Density-matrix bounds for SF₂⁺ as F1–S–F2 bends, (5e, 5o)

The model geometry is C2v, with these bond lengths in Å: each S–F 1.53. Angle: F1–S–F2 102°. From there the angle F1–S–F2 is set to θ = 75°, 90°, 105°, 120°, 135°, 150° and 165°. At each point H is the Coulomb Hamiltonian of 5 electrons in the 5 natural orbitals of a ²B₁ CASSCF/cc-pVDZ solution, with 14 inner orbitals (7 a₁, 1 a₂, 2 b₁, 4 b₂) kept full. This finite model is defined by its integrals in double precision, and its lower bounds say nothing about the continuum.

Orbitals at 105° (C2v labels; main atomic weights):
1 (a₁): σ(S–F); F 2p 65%, S 3p 31%
2 (b₂): σ(S–F); F 2p 77%, S 3p 19%
3 (b₁): π*(S–F); S 3p 87%, F 2p 12%
4 (a₁): σ*(S–F); S 3p 43%, F 2p 28%, non-valence 12%
5 (b₂): σ*(S–F); S 3p 50%, F 2p 20%, non-valence 25%

E(θ) is H's lowest doublet eigenvalue, in millihartree (mEh) from −595.973 hartree. The correlation energy will mean its depth below Φ, the high-spin determinant of these orbitals with most weight in that state. How do the lower bounds hold up along this path, and what do they prove about its shape?

Energy bounds are rounded outwards (lower ones down, upper ones up). The gaps and percentages that follow come from the printed numbers, and are rounded up where marked ≤.

⟨H⟩ is linear in the one- and two-electron density matrices (the moments), so its minimum under conditions that every state obeys is a lower bound, here certified in interval arithmetic. The minimizing moments are called the optimum. With annihilators a, occupations n = a†a and their total N, ⟨B†B⟩ ≥ 0 for any linear combination B of monomials aa (D), a†a† (Q) or a†a (G). For aaa (T1) or a†aa (T2), the three-electron terms cancel in ⟨B†B + BB†⟩ ≥ 0. With S_z = S = 1/2, the sum rules are ⟨X(N↑ − 3)⟩ = ⟨X(N↓ − 2)⟩ = ⟨XS₊⟩ = 0 for X = 1 or a†a.

Full CI gives the trial state Ψ (²B₁), which is numerically exact, so the gaps below are the lower bounds' own slack.
θ | natural occupations | weight of Φ | correlation energy | E ≤
75° | 1.97 1.97 1.00 0.03 0.03 | 0.97 | 52.6 | 2.353
90° | 1.97 1.97 1.00 0.03 0.02 | 0.97 | 50.0 | −44.966
105° | 1.97 1.97 1.00 0.03 0.02 | 0.97 | 49.7 | −50.179
120° | 1.97 1.97 1.00 0.04 0.02 | 0.97 | 51.6 | −34.262
135° | 1.97 1.97 1.00 0.04 0.02 | 0.97 | 54.9 | −4.738
150° | 1.96 1.96 1.00 0.05 0.02 | 0.96 | 58.3 | 33.526
165° | 1.96 1.96 1.00 0.06 0.02 | 0.96 | 58.3 | 74.173

Lower bounds, with each gap as a share of the correlation energy:
θ | DQ | DQG | DQG+T1 | DQG+T1+T2
75° | −26.2 (54%) | 1.821 (1.0%) | 2.316 (0.070%) | 2.351 (≤ 0.0039%)
90° | −67.5 (45%) | −45.327 (0.72%) | −44.983 (0.034%) | −44.967 (≤ 0.0020%)
105° | −69.54 (39%) | −50.452 (0.55%) | −50.189 (0.020%) | −50.180 (≤ 0.0021%)
120° | −52.11 (35%) | −34.504 (0.47%) | −34.275 (0.025%) | −34.263 (≤ 0.0020%)
135° | −21.68 (31%) | −4.985 (0.45%) | −4.757 (0.035%) | −4.739 (≤ 0.0019%)
150° | 18.31 (26%) | 33.271 (0.44%) | 33.500 (0.045%) | 33.525 (≤ 0.0018%)
165° | 64.06 (17%) | 73.956 (0.37%) | 74.151 (0.038%) | 74.172 (≤ 0.0018%)
mean seconds | 0.09 | 0.2 | 0.3 | 1.0

Next is the DQG optimum, uncertified. An eigenvalue is the least value of a condition's mean square over B with coefficients of norm 1 (– if above −10⁻⁵).
θ | DQG gap | largest difference from Ψ's occupations | T1 eigenvalue | T2 eigenvalue | gap closed by T1
75° | 0.532 | 0.0010 | −0.0019 | −0.0031 | 93%
90° | 0.361 | 0.0007 | −0.0010 | −0.0017 | 95%
105° | 0.273 | 0.0008 | −0.00063 | −0.0010 | 96%
120° | 0.242 | 0.0008 | −0.00048 | −0.00075 | 95%
135° | 0.247 | 0.0010 | −0.00048 | −0.00066 | 92%
150° | 0.255 | 0.0012 | −0.00050 | −0.00065 | 90%
165° | 0.217 | 0.0012 | −0.00048 | −0.00062 | 90%

At 75°, where the DQG gap is largest in mEh, Ψ has the leading weights |22100⟩ 0.970, |11111⟩ 0.014, |20120⟩ 0.0054 (digits are occupations of that point's natural orbitals, in order). The DQG optimum violates T1, for example on orbitals 1, 2 [σ(S–F)] and 5 [σ*(S–F)]. Take B₁ = a₅↑a₂↓a₂↑ and B₂ = a₅↑a₁↓a₁↑ (braces are anticommutators).
rounded mean of | Ψ | DQG
{B₁†, B₁} = n₂↑n₂↓n₅↑ + (1−n₂↑)(1−n₂↓)(1−n₅↑) = 1 − n₂↑ − n₂↓ − n₅↑ + n₂↑n₂↓ + n₂↑n₅↑ + n₂↓n₅↑ | 0.0097 | 0.0131
{B₂†, B₂} = n₁↑n₁↓n₅↑ + (1−n₁↑)(1−n₁↓)(1−n₅↑) | 0.0056 | 0.0044
{B₁†, B₂} = [n₅↑ + (1−n₅↑)]a†₂↑a†₂↓a₁↓a₁↑ = a†₂↑a†₂↓a₁↓a₁↑ | 0.0072 | 0.0088
In the last column the cross term's size exceeds the Cauchy–Schwarz limit √(0.0131×0.0044) = 0.0076. For B = B₁ − 2B₂, ⟨B†B + BB†⟩ = 0.0131 + 4×0.0044 − 4×0.0088 = −0.0045, against 0.0033 in Ψ. Alone, this 2×2 block gives E ≥ 1.906, closing 16% of the gap.

That optimum also violates T2, for example on orbitals 1, 2 [σ(S–F)] and 4, 5 [σ*(S–F)]. Take B₁ = a†₄↑a₅↓a₂↑ and B₂ = a†₅↑a₅↓a₁↑.
rounded mean of | Ψ | DQG
{B₁†, B₁} = n₂↑(1−n₄↑)n₅↓ + (1−n₂↑)n₄↑(1−n₅↓) = n₄↑ − n₂↑n₄↑ + n₂↑n₅↓ − n₄↑n₅↓ | 0.0096 | 0.0130
{B₂†, B₂} = n₁↑(1−n₅↑)n₅↓ + (1−n₁↑)n₅↑(1−n₅↓) | 0.0077 | 0.0046
{B₁†, B₂} = −[n₅↓ + (1−n₅↓)]a†₂↑a†₅↑a₄↑a₁↑ = −a†₂↑a†₅↑a₄↑a₁↑ | 0.0085 | 0.0089
In the last column the cross term's size exceeds the Cauchy–Schwarz limit √(0.0130×0.0046) = 0.0077. For B = B₁ − 2B₂, ⟨B†B + BB†⟩ = 0.0130 + 4×0.0046 − 4×0.0089 = −0.0042, against 0.0064 in Ψ. Alone, this 2×2 block gives E ≥ 1.861, closing 7.5% of the gap.

At 105°, Ψ has the leading weights |22100⟩ 0.974, |11111⟩ 0.012, |02120⟩ 0.0049. The DQG optimum violates T1, for example on orbitals 1, 2 [σ(S–F)] and 4, 5 [σ*(S–F)]. Take B₁ = a₅↓a₅↑a₁↓ and B₂ = a₅↓a₄↑a₂↓.
rounded mean of | Ψ | DQG
{B₁†, B₁} = n₁↓n₅↑n₅↓ + (1−n₁↓)(1−n₅↑)(1−n₅↓) = 1 − n₁↓ − n₅↑ − n₅↓ + n₁↓n₅↑ + n₁↓n₅↓ + n₅↑n₅↓ | 0.00798 | 0.00974
{B₂†, B₂} = n₂↓n₄↑n₅↓ + (1−n₂↓)(1−n₄↑)(1−n₅↓) | 0.00589 | 0.00488
{B₁†, B₂} = [n₅↓ + (1−n₅↓)]a†₁↓a†₅↑a₄↑a₂↓ = a†₁↓a†₅↑a₄↑a₂↓ | −0.00676 | −0.00727
In the last column the cross term's size exceeds the Cauchy–Schwarz limit √(0.00974×0.00488) = 0.00689. For B = 2B₁ + 3B₂, ⟨B†B + BB†⟩ = 4×0.00974 + 9×0.00488 − 12×0.00727 = −0.00436, against 0.00381 in Ψ. Alone, this 2×2 block gives E ≥ −50.423, closing 11% of the gap.

That optimum also violates T2, for example on orbitals 1, 2 [σ(S–F)] and 4, 5 [σ*(S–F)]. Take B₁ = a†₁↑a₄↑a₂↓ and B₂ = a†₂↑a₅↑a₂↓.
rounded mean of | Ψ | DQG
{B₁†, B₁} = (1−n₁↑)n₂↓n₄↑ + n₁↑(1−n₂↓)(1−n₄↑) = n₁↑ − n₁↑n₂↓ − n₁↑n₄↑ + n₂↓n₄↑ | 0.00795 | 0.00957
{B₂†, B₂} = (1−n₂↑)n₂↓n₅↑ + n₂↑(1−n₂↓)(1−n₅↑) | 0.00627 | 0.00500
{B₁†, B₂} = −[n₂↓ + (1−n₂↓)]a†₂↑a†₄↑a₅↑a₁↑ = −a†₂↑a†₄↑a₅↑a₁↑ | 0.00688 | 0.00732
In the last column the cross term's size exceeds the Cauchy–Schwarz limit √(0.00957×0.00500) = 0.00692. For B = 2B₁ − 3B₂, ⟨B†B + BB†⟩ = 4×0.00957 + 9×0.00500 − 12×0.00732 = −0.00456, against 0.00567 in Ψ. Alone, this 2×2 block gives E ≥ −50.441, closing 4.0% of the gap.

At 165°, Ψ has the leading weights |22100⟩ 0.958, |11111⟩ 0.016, |20120⟩ 0.011. The DQG optimum violates T1, for example on orbitals 2 [in-plane π(S–F)] and 3 [π*(S–F)]. For B = a₃↓a₃↑a₂↑, {B†, B} = n₂↑n₃↑n₃↓ + (1−n₂↑)(1−n₃↑)(1−n₃↓) = 1 − n₂↑ − n₃↑ − n₃↓ + n₂↑n₃↑ + n₂↑n₃↓ + n₃↑n₃↓ has the rounded mean 0.0000 in Ψ, but −0.0002 in that optimum. Alone, this inequality gives E ≥ 73.963, closing 3.2% of the gap.

One point's lower bound and another's upper bound enclose E(165°) − E(105°), which the trial energies put at 124.352.
conditions | at least | at most | width over that
DQG | 73.956 − (−50.179) = 124.135 | 74.173 − (−50.452) = 124.625 | 0.39%
DQG+T1 | 74.151 − (−50.179) = 124.33 | 74.173 − (−50.189) = 124.362 | 0.026%
DQG+T1+T2 | 74.172 − (−50.179) = 124.351 | 74.173 − (−50.180) = 124.353 | 0.0016%
DQG proves that 105° is the lowest of these points in this orbital space, whereas DQ cannot rule out 90° or 120°.